Stretching zero-point energy of trifluoro(methoxy)methane

Consider the 8 bonds of trifluoro(methoxy)methane (SMILES COC(F)(F)F), leaving out all other motion: 1 is C–F (1.348 Å, a = 2.12 Å⁻¹); 2 is C–O (1.339 Å, a = 2.16 Å⁻¹); 3 is C–O (1.428 Å, a = 1.97 Å⁻¹); 4 is C–F (1.326 Å, a = 2.11 Å⁻¹); 5 is C–F (1.348 Å, a = 2.12 Å⁻¹); 6 is C–H (1.101 Å, a = 1.94 Å⁻¹); 7 is C–H (1.101 Å, a = 1.94 Å⁻¹); 8 is C–H (1.096 Å, a = 1.92 Å⁻¹). With Δrᵢ a bond's extension and aᵢ its Morse parameter, let xᵢ = aᵢΔrᵢ ∈ ℝ, pᵢ = −i∂/∂xᵢ and yᵢ = 1 − exp(−xᵢ). Wilson's kinetic matrix and B3LYP/def2-SVP force constants, rounded and without couplings under 0.4%, give symmetric matrices g and f. In cm⁻¹, H = p·gp + y·fy, with

p·gp = 10.3(p₁² + p₅²) + 11.5p₂² + 9.54p₃² + 10.2p₄² + 68.2(p₆² + p₇²) + 66.8p₈² − 4.9(p₁p₂ + p₂p₅) − 4(p₁p₄ + p₄p₅) − 3.6(p₁p₅ + p₆p₇) − 4.1(p₂p₃ + p₂p₄) − 3.8(p₃p₆ + p₃p₇) − 2.9p₃p₈ − 3.5(p₆p₈ + p₇p₈),
y·fy = 33600(y₁² + y₅²) + 38400y₂² + 34300y₃² + 38800y₄² + 35400y₆² + 35500y₇² + 37500y₈² + 9500(y₁y₂ + y₂y₄ + y₂y₅) − 1200(y₁y₃ + y₃y₅) + 9000(y₁y₄ + y₄y₅) + 9200y₁y₅ + 530y₁y₇ + 2700y₂y₃ − 840y₂y₆ − 870y₂y₇ − 330y₂y₈ − 800y₃y₄ + 2400(y₃y₆ + y₃y₇) + 1600y₃y₈ + 520y₅y₆ + 350y₆y₇ + 310y₆y₈ + 320y₇y₈.

Bound its lowest eigenvalue E. All claims are about this model, not about experiment.

Bounds, including any figure marked "at least", are rounded outwards (lower ones down, upper ones up); within lower bounds, ε and d·η/2 are rounded up, and the bonds' energies down. The percentages below come from the printed numbers.

Uncoupled, each bond would be a Morse oscillator with energy √(gᵢᵢfᵢᵢ) − gᵢᵢ/4, in all 585.711 + 661.655 + 569.648 + 626.545 + 585.711 + 1536.745 + 1538.938 + 1566.019 = 7670.972. Since |2gᵢⱼpᵢpⱼ| ≤ ε(gᵢᵢpᵢ² + gⱼⱼpⱼ²) for ε = |gᵢⱼ|/√(gᵢᵢgⱼⱼ), and likewise for f, paying for the cross terms leaves the shares (0.403, 0.162, 0.596, 0.418, 0.403, 0.872, 0.872, 0.89) of the gᵢᵢ and (0.579, 0.543, 0.822, 0.615, 0.579, 0.935, 0.935, 0.962) of the fᵢᵢ. So E ≥ 283.13 + 196.62 + 398.96 + 317.89 + 283.13 + 1388.13 + 1390.11 + 1449.62 = 5707.59, and with one quantum in bond 2 the next level is at least 6098.05.

Completing a square with any vector field F(x) gives p·gp ≥ div F − F·g⁻¹F. Take F = N(y − η) for a matrix N with diagonal d, so that div F = Σdᵢ(1 − yᵢ), and put η = f⁻¹d/2. What remains is a quadratic form, and

E ≥ tr N − d·η/2 whenever f − Nᵀg⁻¹N ⪰ 0.

For N = diag(425, 414.3, 425, 459.5, 425, 1486.1, 1488.2, 1519.8) that matrix has the pivots 11500, 17600, 12800, 10200, 5880, 2430, 1800, 0.0980, and E ≥ 6642.9 − 50.62. The choice N = √(gf) makes the matrix vanish. Its trace is half the sum of the harmonic frequencies 880.4, 1128.6, 1184.7, 1268.2, 1359.6, 3050.0, 3142.8, 3186.0, which before their rounding is at least 7600.13. It has d = (558.22, 629.72, 562.28, 602.13, 558.22, 1552.70, 1554.89, 1581.98) and η = (0.00579, 0.00641, 0.00622, 0.00570, 0.00579, 0.0216, 0.0215, 0.0208), whose unrounded values give d·η/2 ≤ 58.65.

From above, take the product of exp(−bᵢ(1 − mᵢ)xᵢ + bᵢyᵢ), with b = (57.12, 57.79, 59.96, 61.68, 57.12, 22.78, 22.82, 23.69) and means ⟨y⟩ = m = (0.00611, 0.00675, 0.00636, 0.00593, 0.00612, 0.0216, 0.0215, 0.0208). Its energy is 3807.92 (kinetic) + 3807.83 (variances) + 59.48 (m·fm). Ritz's method multiplies it by polynomials in y. Each distance below is to the best opposite bound, 7541.48 or 7542.28, relative to the anharmonic correction 58.65.

method | bound | distance | time
N diagonal | ≥ 6592.28 | 1620% | 30 ms
N on bonds that meet (34 entries) | ≥ 7494.5 | 81% | 60 ms
N full (64 entries) | ≥ 7541.48 | 1.4% | 30 ms
degree 0 (1 function) | ≤ 7675.3 | 228% | 50 ms
degree 2 (45 functions) | ≤ 7557.5 | 27% | 70 ms
degree 4 (495 functions) | ≤ 7544.1 | 4.5% | 100 ms
degree 6 (3003 functions) | ≤ 7542.28 | 1.4% | 200 ms

Temple's inequality cannot start, since 6098.05 is 1440 below the trial energy. So 7541.48 ≤ E ≤ 7542.28 for trifluoro(methoxy)methane, and the uncoupled value is too high by at least 120.

Forcing some entries of N to zero, and maximizing its trace again, shows what the 5 kinds of pair with the largest |NᵢⱼNⱼᵢ| are worth; the loss is the fall in the lower bound. Couplings are relative to the geometric mean of the diagonal, and the correlation of the y's is the Ritz state's.

pairs | bonds | in g | in f | correlation | loss
(2,3) | C–O, C–O | −0.196 | 0.037 | −0.123 | 74
(2,5) | C–O, C–F | −0.225 | 0.132 | −0.170 | 82
(1,2) | C–F, C–O | −0.225 | 0.132 | −0.170 | 82
(2,4) | C–O, C–F | −0.189 | 0.123 | −0.147 | 67
(1,4) | C–F, C–F | −0.195 | 0.125 | −0.151 | 70

For other masses, recalculate the full N, and the Ritz value at degree 6 with b and m adapted to the new g. A deuteron on bond 6 makes g₆₆ = 36.75 and 7134.51 ≤ E ≤ 7135.30. A deuteron on bond 7 makes g₇₇ = 36.75 and 7133.92 ≤ E ≤ 7134.72. A deuteron on bond 8 makes g₈₈ = 35.99 and 7127.06 ≤ E ≤ 7127.85. In this model deuterium therefore prefers bond 8 (C–H), by at least 6.0 cm⁻¹.

Gaps and ratios use the printed bounds unless stated. Intermediate decimals and uncertified values are each rounded from full precision. The final lower bound is that of the full N, kept to eight decimals.